Saturation field of competing exchange on the bilayer J₁–J₂ square lattice, J = (1, 0.5, −1)

Spins 1/2 sit on the infinite bilayer J₁–J₂ square lattice. Its 2D cell has two sites (A1, A2), and A1(1,0) is A1 shifted by (1,0) cells. Each cell's nine bonds form three symmetry classes:
class 1, J₁ = 1: A1–A1(1,0), A1–A1(0,1), A2–A2(1,0), A2–A2(0,1) (in a layer, making separate nets)
class 2, J₂ = 0.5: A1–A1(1,1), A1–A1(1,−1), A2–A2(1,1), A2–A2(1,−1) (in a layer, making separate nets)
class 3, J₃ = −1: A1–A2 (rungs, making dimers)
H = Σ J Sᵢ·Sⱼ − h Σ Sᶻᵢ counts each bond once, with ħ = 1. Bound h*, the least h at which the fully polarized state is a ground state.

Bounds are rounded outwards (lower ones down, upper ones up), and a tiny safety margin can shift even round values. Gaps come from the printed bounds.

Let p₁, p₂, p₃ average the singlet projector Π = 1/4 − S·S by class, and n average ν = 1/2 − Sᶻ. A cell's energy exceeds the polarized state's by −4p₁ − 2p₂ + p₃ + 2hn. Since 0 ≤ Πᵢⱼ ≤ νᵢ + νⱼ, and the antiferromagnetic couplings sum to 6 at A1, h* ≤ 6.

Give a magnon, or one flipped spin, the amplitudes u = 1, 1 on A1, A2, changing sign with each step along the second axis. A bond's Π is then (Δu)²/2, and by class Σ(Δu)² is 2 × 2² = 8, 4 × 2² = 16 and 0. So h* ≥ (8 + 0.5 × 16)/(2 × 2) = 4.

A search for compact bound states of two, three or four magnons found none that beats one magnon.

Spread the coefficients of −4p₁ − 2p₂ + p₃ + 2hn over a cluster to make an operator W, perhaps with added terms whose weights cancel over equivalent places. If W ≥ 0, then summing its symmetry copies shows that no state lies below the polarized one, so h* ≤ h. Here is one of 11 clusters tried with tuned weights, the best trade-off of bound and simplicity in its size range:
I, a tetrahedron with one of its 16 neighbours: A1, A1(1,0), A1(0,−1), A1(1,−1), A2(0,−1)
The table has the best h at which a search by Newton's method certified each, to 0.001, with the number of free weights in brackets.
cluster | sites | equal weights | tuned weights | added pair terms | added three-site terms | gap relative to 4.000 | seconds
I | 5 | 5.001 | 4.001 (5) | 4.001 (9) | 4.001 (16) | 0.025% | 0.3

At h = 4.01, number the sites of I from 1 to 5 and share out these weights evenly:
Π, class 1, total −4: −2 over 1–2, 2–4; −2 over 1–3, 3–4
Π, class 2, total −2: −1 over 1–4; −1 over 2–3
Π, class 3, total 1: 1 over 3–5
ν, total 8.02: 4.01 over 1, 4; 2 over 2; 2.01 over 3; 0 over 5
With 1 to 5 flipped spins, W's lowest levels are 0.0014, 0.099, 1.2, 4.0, 8.0. Interval Cholesky factorization proves W ≥ 0.0014 outside the polarized state, where it vanishes, so h* ≤ 4.01. The table's 4.001 comes from a separate certificate at that h, with the weights tuned to seven decimals.

The best upper bound is the table's entry for I with tuned weights, whose certificate isn't printed. So 4.000 ≤ h* ≤ 4.001. The two sides are only 0.001 apart.